Charge transfer with three strictly correlated electrons on 8 sites of a square lattice

A finite lattice model has three electrons, at most one per site. The sites are A (1,0), B (2,0), C (0,1), D (1,1), E (2,1), F (3,1), G (0,2), H (1,2):

    A B
  C D E F
  G H

The gate-screened pair energy 100(1/r − 1/√(r² + 4)) is rounded to w = 55, 30, 15, 11, 6, 6, 5 at squared distances r² = 1, 2, 4, 5, 8, 9, 10. For 0 ≤ x ≤ 0.4 the mean occupations are ρ = A 0.4 − x, B 0.4, C 0.1 + x, D 0.4, E 1 − x, F 0.4, G 0.1 + x, H 0.2. A plan is a mixture of configurations (lists of occupied sites) with these means, and V(x) is the least mean repulsion of any plan.

The pair energies are
   B  C  D  E  F  G  H
A 55 30 55 30 11 11 15
B    11 30 55 30  6 11
C       55 15  6 55 30
D          55 15 30 55
E             55 11 30
F                 5 11
G                   55

Lower bounds. For a potential u on the sites, let c be the least of repulsion minus summed u over the 56 configurations. Averaging over a plan gives V(x) ≥ c + Σ u_i ρ_i(x), a line of slope u_C + u_G − u_A − u_E. Each u below is optimal at the stated x, and a configuration that attains c is in brackets.
1. At x = 0, u = (39, 59, 9, 68, 109, 44, 0, 23) has c = 96 − 192 = −96 (AEF) and Σuρ = 198.5 − 139x, so V ≥ 102.5 − 139x.
2. At x = 0.4, u = (5, 25, 9, 49, 66, 20, 0, 19) has c = 52 − 71 = −19 (AEG) and Σuρ = 110.3 − 62x, so V ≥ 91.3 − 62x.
3. Lines 1 and 2 cross at x ≈ 0.15, where u = (14, 34, 9, 58, 84, 29, 0, 23) has c = 52 − 98 = −46 (AEG) and Σuρ = 143.5 − 89x, so V ≥ 97.5 − 89x.
4. Lines 2 and 3 cross at x ≈ 0.23, where u = (9, 29, 9, 53, 74, 24, 0, 23) has c = 52 − 83 = −31 (AEG) and Σuρ = 125.5 − 74x, so V ≥ 94.5 − 74x.

Upper bounds. At both ends, and wherever the highest line changes, a plan attains it:
x = 0: 0.2 AEF + 0.2 AEH + 0.2 BDE + 0.2 DEF + 0.1 BCE + 0.1 BEG costs 0.2·96 + 0.2·75 + 0.2·140 + 0.2·125 + 0.1·81 + 0.1·72 = 102.5.
Lines 1 and 3, x = 5/50 = 0.1: 0.3 DEF + 0.2 AEH + 0.2 BCE + 0.1 AEG + 0.1 BDF + 0.1 BEG costs 0.3·125 + 0.2·75 + 0.2·81 + 0.1·52 + 0.1·75 + 0.1·72 = 88.6.
Lines 3 and 4, x = 3/15 = 0.2: 0.2 AEH + 0.2 BDF + 0.2 CEF + 0.2 DEG + 0.1 BCE + 0.1 BEG costs 0.2·75 + 0.2·75 + 0.2·76 + 0.2·96 + 0.1·81 + 0.1·72 = 79.7.
Lines 4 and 2, x = 3.2/12 = 4/15: 4/15 BDF + 0.2 CEH + 2/15 AEG + 2/15 CEF + 2/15 DEG + 0.1 BEG + 1/30 BCE costs (4/15)·75 + 0.2·75 + (2/15)·52 + (2/15)·76 + (2/15)·96 + 0.1·72 + (1/30)·81 = 2243/30.
x = 0.4: 0.4 DFG + 0.3 BCE + 0.2 CEH + 0.1 BEG costs 0.4·50 + 0.3·81 + 0.2·75 + 0.1·72 = 66.5.
Mixing neighbouring plans attains it in between, so V is exact throughout. Its greatest sag below its end-to-end chord is 4.9, and relative to that the largest gap was 46% with 2 lines and 9.1% with 3.

At a kink two potentials are optimal, so their difference stops a combination of counts n from fluctuating:
x | slope | in every optimal plan
0.1 | −139 → −89 | 5n(CGH) + 3n(D) + 2n(F) = 5, and also n(ABDE) = 2
0.2 | −89 → −74 | n(CGH) − n(E) = 0
4/15 | −74 → −62 | n(CG) − n(E) = 0
For any bias b between −139 and −89, V(x) − bx is least at x = 0.1.